When does a star of 10 + 3 + 3 relativistic bosons with masses 1, 4 and 6 collapse?

In the 3D continuum, H = Σ √(pᵢ² + mᵢ²) − GΣ mᵢmⱼ/rᵢⱼ, with ħ = c = 1. The bosons are 10 of mass 1 (A), 3 of mass 4 (B) and 3 of mass 6 (C). Bound G*, the coupling beyond which H has no lower bound.

Final and intermediate bounds are rounded outwards (lower ones down, upper ones up), with each t rounded up. Gaps come from the printed bounds.

1. Sharing out the pairs. By Kato's inequality, √(p² + m²) ≥ |p| ≥ 2/(πr) about any point. Split each pair's attraction between its two ends, and call a particle's total its load. Then H ≥ 0 if G times every load is at most 2/π. In units of G, the strengths total 45 for AA, 48 for BB, 108 for CC, 120 for AB, 180 for AC and 216 for BC.
Split evenly, each A carries (45 + 0.5·120 + 0.5·180)/10 = 19.5, B carries (48 + 0.5·120 + 0.5·216)/3 = 72 and C carries (108 + 0.5·180 + 0.5·216)/3 = 102. So G* ≥ 2/(π·102) ≥ 0.00624.
If A takes all of AB, A takes all of AC and B takes 0.64 of BC, each A carries (45 + 120 + 180)/10 = 34.5, B carries (48 + 0.64·216)/3 = 62.08 and C carries (108 + 0.36·216)/3 = 61.92. So G* ≥ 2/(π·62.08) ≥ 0.01025.

2. A collapsing state. √(p² + m²) ≤ |p| + m, and e^(−ar) has ⟨|p|⟩ = 8a/(3π). Clouds from e^(−ar) and e^(−br) have ⟨1/r₁₂⟩ = ab(a² + 3ab + b²)/(a + b)³, which is 5a/8 at a = b. Put A in a state so wide that only its rest mass counts, B in e^(−4λr) and C in e^(−5λr). The kinetic energy is at most the rest mass plus 216λ/(3π). The attraction is Gλ times 48·5·4/8 + 108·5·5/8 + 216·4·5·(4² + 3·4·5 + 5²)/9³ ≥ 1056.0. If that wins, ⟨H⟩ → −∞ as λ grows, so G* ≤ 216/(3π·1056.0) ≤ 0.02171.

Result: 0.01025 ≤ G* ≤ 0.02171. Relative to the upper bound, 0.02171, the gaps are 71.3% (even split) and 52.8% (tuned split).

Below collapse, use √(p² + m²) ≥ t|p| + m√(1 − t²) with t ≥ πG·load/2, so that t|p| cancels each load. From above, ⟨√(p² + m²)⟩ ≤ √(⟨p²⟩ + m²). At G = 0.007, t = 0.380, 0.683, 0.681 puts the lowest energy above 10·√(1 − 0.380²) + 12·√(1 − 0.683²) + 18·√(1 − 0.681²) ≥ 31.19. Step 2's state at λ = 0.31 puts it below 10 + 3·√(1.24² + 4²) + 3·√(1.55² + 6²) − 0.007·0.31·1056.0 ≤ 38.87, against the rest mass 40.

Second case. The bosons are 10 of mass 2 (A), 3 of mass 3 (B) and 3 of mass 6 (C).

1. Sharing out the pairs. In units of G, the strengths total 180 for AA, 27 for BB, 108 for CC, 180 for AB, 360 for AC and 162 for BC.
Split evenly, each A carries (180 + 0.5·180 + 0.5·360)/10 = 45, B carries (27 + 0.5·180 + 0.5·162)/3 = 66 and C carries (108 + 0.5·360 + 0.5·162)/3 = 123. So G* ≥ 2/(π·123) ≥ 0.00517.
If A takes 0.53 of AB, A takes all of AC and B takes 0.49 of BC, each A carries (180 + 0.53·180 + 360)/10 = 63.54, B carries (27 + 0.47·180 + 0.49·162)/3 = 63.66 and C carries (108 + 0.51·162)/3 = 63.54. So G* ≥ 2/(π·63.66) ≥ 0.01000.

2. A collapsing state. Put A in e^(−2λr), B in e^(−3λr) and C in e^(−5λr). The kinetic energy is at most the rest mass plus 352λ/(3π). The attraction is Gλ times 180·5·2/8 + 27·5·3/8 + 108·5·5/8 + 180·2·3·(2² + 3·2·3 + 3²)/5³ + 360·2·5·(2² + 3·2·5 + 5²)/7³ + 162·3·5·(3² + 3·3·5 + 5²)/8³ ≥ 1875.1. If that wins, ⟨H⟩ → −∞ as λ grows, so G* ≤ 352/(3π·1875.1) ≤ 0.01992.

Result: 0.01000 ≤ G* ≤ 0.01992. Relative to the upper bound, 0.01992, the gaps are 74.0% (even split) and 49.8% (tuned split).

At G = 0.007, t = 0.699, 0.700, 0.699 puts the lowest energy above 20·√(1 − 0.699²) + 9·√(1 − 0.700²) + 18·√(1 − 0.699²) ≥ 33.60. Step 2's state at λ = 0.33 puts it below 10·√(0.66² + 2²) + 3·√(0.99² + 3²) + 3·√(1.65² + 6²) − 0.007·0.33·1875.1 ≤ 44.88, against the rest mass 47.

Third case. The bosons are 10 of mass 3 (A), 3 of mass 4 (B) and 3 of mass 10 (C).

1. Sharing out the pairs. In units of G, the strengths total 405 for AA, 48 for BB, 300 for CC, 360 for AB, 900 for AC and 360 for BC.
Split evenly, each A carries (405 + 0.5·360 + 0.5·900)/10 = 103.5, B carries (48 + 0.5·360 + 0.5·360)/3 = 136 and C carries (300 + 0.5·900 + 0.5·360)/3 = 310. So G* ≥ 2/(π·310) ≥ 0.002053.
If A takes 0.49 of AB, A takes all of AC and B takes 0.6 of BC, each A carries (405 + 0.49·360 + 900)/10 ≤ 148.2, B carries (48 + 0.51·360 + 0.6·360)/3 = 149.2 and C carries (300 + 0.4·360)/3 = 148. So G* ≥ 2/(π·149.2) ≥ 0.004266.

2. A collapsing state. Put A in e^(−2λr), B in e^(−3λr) and C in e^(−5λr). The kinetic energy is at most the rest mass plus 352λ/(3π). The attraction is Gλ times 405·5·2/8 + 48·5·3/8 + 300·5·5/8 + 360·2·3·(2² + 3·2·3 + 3²)/5³ + 900·2·5·(2² + 3·2·5 + 5²)/7³ + 360·3·5·(3² + 3·3·5 + 5²)/8³ ≥ 4450.7. If that wins, ⟨H⟩ → −∞ as λ grows, so G* ≤ 352/(3π·4450.7) ≤ 0.008392.

Result: 0.004266 ≤ G* ≤ 0.008392. Relative to the upper bound, 0.008392, the gaps are 75.5% (even split) and 49.2% (tuned split).

At G = 0.003, t = 0.699, 0.704, 0.698 puts the lowest energy above 30·√(1 − 0.699²) + 12·√(1 − 0.704²) + 30·√(1 − 0.698²) ≥ 51.45. Step 2's state at λ = 0.51 puts it below 10·√(1.02² + 3²) + 3·√(1.53² + 4²) + 3·√(2.55² + 10²) − 0.003·0.51·4450.7 ≤ 68.69, against the rest mass 72.